Casimir bounds for a Heisenberg magnet in a field on a tree of six sites

Site i has spin sᵢ and spin vector Sᵢ (ħ = 1). Enclose the lowest eigenvalue E₀ of
  (a) H = S₁·S₂ + 2S₂·S₃ + S₃·S₄ + 2S₃·S₅ + S₅·S₆ − 4Σᵢ Sᵢᶻ, with all spins 1
  (b) H = S₁·S₂ + 3S₂·S₃ + S₃·S₄ + 3S₃·S₅ + S₅·S₆ − 3Σᵢ Sᵢᶻ, with all spins 1

(a) Giving each term its own lowest eigenvalue, E₀ ≥ −38. Larger blocks can do better, and the addition of angular momenta solves some of them.

If the spins of two groups of sites add up to p ≥ q, the scalar product of their spin vectors is at least −q(p + 1). Two groups of sites whose spins add up to p and q have, at total spin S, a scalar product of at least [S(S+1) − p(p+1) − q(q+1)]/2. When a block's field μ equals one of its allowed values of S, S(S+1)/2 − μS is least there. Allowing single bonds to take shares of the field, write H as the sum of the left sides in
  (1/2)(−S₁·S₂) ≥ −1/2
  −S₁ᶻ ≥ −1
  3(−S₄ᶻ) ≥ −3
  2(−S₆ᶻ) ≥ −2
  (3/2)[S₁·S₂ − 2(S₁ + S₂)ᶻ] ≥ (3/2)[(6 − 2·2)/2 − 4] = −9/2
  S₂·S₃ ≥ −1·2 = −2
  S₂·S₃ − (S₂ + S₃)ᶻ ≥ (2 − 2·2)/2 − 1 = −2
  S₃·S₄ − (S₃ + S₄)ᶻ ≥ −2
  2[S₃·S₅ − (S₃ + S₅)ᶻ] ≥ 2[(2 − 2·2)/2 − 1] = −4
  S₅·S₆ − 2(S₅ + S₆)ᶻ ≥ (6 − 2·2)/2 − 4 = −3
The shared terms add up: −1/2 + 3/2 = 1 for S₁·S₂; −1 − (3/2)·2 = −4 for S₁ᶻ; −3 − 1 = −4 for S₄ᶻ; −2 − 1·2 = −4 for S₆ᶻ, S₅ᶻ; −(3/2)·2 − 1 = −4 for S₂ᶻ; 1 + 1 = 2 for S₂·S₃; −1 − 1 − 2 = −4 for S₃ᶻ. So E₀ ≥ −24.

Allowing stars (a site with some of its neighbours), write H as the sum of the left sides in
  2(−S₁ᶻ) ≥ −2
  2(−S₄ᶻ) ≥ −2
  2(−S₆ᶻ) ≥ −2
  S₁·S₂ − 2(S₁ + S₂)ᶻ ≥ −3
  S₂·S₃ − (S₂ + S₃)ᶻ ≥ −2
  S₃·S₅ − (S₃ + S₅)ᶻ ≥ −2
  S₅·S₆ − 2(S₅ + S₆)ᶻ ≥ −3
  (1/2)[S₃·(S₂ + S₄) − 2(S₂ + S₃ + S₄)ᶻ] ≥ (1/2)[(6 − 2 − 6)/2 − 4] = −5/2
  (1/2)S₃·(S₂ + S₅) ≥ −(1/2)·1·3 = −3/2
  (1/2)[S₃·(S₄ + S₅) − 2(S₃ + S₄ + S₅)ᶻ] ≥ −5/2
Here −2 − 1·2 = −4 for S₁ᶻ, S₆ᶻ; −2 − (1/2)·2 − (1/2)·2 = −4 for S₄ᶻ; −1·2 − 1 − (1/2)·2 = −4 for S₂ᶻ; 1 + 1/2 + 1/2 = 2 for S₂·S₃, S₃·S₅; −1 − 1 − (1/2)·2 − (1/2)·2 = −4 for S₃ᶻ; −1 − 1·2 − (1/2)·2 = −4 for S₅ᶻ; 1/2 + 1/2 = 1 for S₃·S₄. So E₀ ≥ −45/2 = −22.5.

For an upper bound, take the state with
  S₂ + S₅ (spin 2) and S₃ coupled to spin 1 up, with scalar product −3 and ⟨S₂ᶻ⟩ = ⟨S₅ᶻ⟩ = 3/4, ⟨S₃ᶻ⟩ = −1/2
  S₁ᶻ = S₄ᶻ = S₆ᶻ = 1
In a group of sites at its largest spin p, Sᵢ acts as sᵢ/p times the group's spin, and an inner bond gives sᵢsⱼ. The moments follow from a rule: if spins p and q are coupled to total spin S with Sᶻ = S, the first has the mean z component [S(S+1) + p(p+1) − q(q+1)]/(2S + 2). A bond between separate factors of the state gives ⟨Sᵢᶻ⟩⟨Sⱼᶻ⟩. This gives ⟨H⟩ = 3/4 + 2·(−3/2) − 1/2 + 2·(−3/2) + 3/4 − 4·4 = −21.

Hence −22.5 ≤ E₀ ≤ −21, a gap of 7.1% of the trial energy's depth below the spectrum's mean (at 0). Numerically (uncertified) E₀ ≈ −21.2987, so the lower bound has 80% of the slack.

(b) Term by term, E₀ ≥ −36.

Allowing single bonds to take shares of the field, write H as the sum of the left sides in
  −S₁ᶻ ≥ −1
  2(−S₄ᶻ) ≥ −2
  −S₆ᶻ ≥ −1
  S₁·S₂ − 2(S₁ + S₂)ᶻ ≥ −3
  2S₂·S₃ ≥ −2·1·2 = −4
  S₂·S₃ − (S₂ + S₃)ᶻ ≥ −2
  S₃·S₄ − (S₃ + S₄)ᶻ ≥ −2
  2S₃·S₅ ≥ −4
  S₃·S₅ − (S₃ + S₅)ᶻ ≥ −2
  S₅·S₆ − 2(S₅ + S₆)ᶻ ≥ −3
Here −1 − 1·2 = −3 for S₁ᶻ, S₆ᶻ, S₅ᶻ; −2 − 1 = −3 for S₄ᶻ; −1·2 − 1 = −3 for S₂ᶻ; 2 + 1 = 3 for S₂·S₃, S₃·S₅; −1 − 1 − 1 = −3 for S₃ᶻ. So E₀ ≥ −24.

Allowing stars, write H as the sum of the left sides in
  −S₁ᶻ ≥ −1
  −S₄ᶻ ≥ −1
  −S₆ᶻ ≥ −1
  (3/4)[S₁·S₂ − 2(S₁ + S₂)ᶻ] ≥ (3/4)[(6 − 2·2)/2 − 4] = −9/4
  (3/4)[S₅·S₆ − 2(S₅ + S₆)ᶻ] ≥ −9/4
  (1/4)[S₂·(S₁ + S₃) − 2(S₁ + S₂ + S₃)ᶻ] ≥ (1/4)[(6 − 2 − 6)/2 − 4] = −5/4
  (1/2)[S₃·(S₂ + S₄) − 2(S₂ + S₃ + S₄)ᶻ] ≥ −5/2
  (9/4)S₃·(S₂ + S₅) ≥ −(9/4)·1·3 = −27/4
  (1/2)[S₃·(S₄ + S₅) − 2(S₃ + S₄ + S₅)ᶻ] ≥ −5/2
  (1/4)[S₅·(S₃ + S₆) − 2(S₃ + S₅ + S₆)ᶻ] ≥ −5/4
Here −1 − (3/4)·2 − (1/4)·2 = −3 for S₁ᶻ, S₆ᶻ; −1 − (1/2)·2 − (1/2)·2 = −3 for S₄ᶻ; 3/4 + 1/4 = 1 for S₁·S₂, S₅·S₆; −(3/4)·2 − (1/4)·2 − (1/2)·2 = −3 for S₂ᶻ; −(3/4)·2 − (1/2)·2 − (1/4)·2 = −3 for S₅ᶻ; 1/4 + 1/2 + 9/4 = 3 for S₂·S₃; −(1/4)·2 − (1/2)·2 − (1/2)·2 − (1/4)·2 = −3 for S₃ᶻ; 1/2 + 1/2 = 1 for S₃·S₄; 9/4 + 1/2 + 1/4 = 3 for S₃·S₅. So E₀ ≥ −87/4 = −21.75.

For an upper bound, take the state with
  S₃ and S₂ + S₅ (spin 2) coupled to spin 1 up, with scalar product −3 and ⟨S₂ᶻ⟩ = ⟨S₅ᶻ⟩ = 3/4, ⟨S₃ᶻ⟩ = −1/2
  S₁ᶻ = S₄ᶻ = S₆ᶻ = 1
This gives ⟨H⟩ = 3/4 + 3·(−3/2) − 1/2 + 3·(−3/2) + 3/4 − 3·4 = −20.

Hence −21.75 ≤ E₀ ≤ −20, a gap of 8.8% of the trial energy's depth below the spectrum's mean (at 0). Numerically E₀ ≈ −20.2078, so the lower bound has 88% of the slack.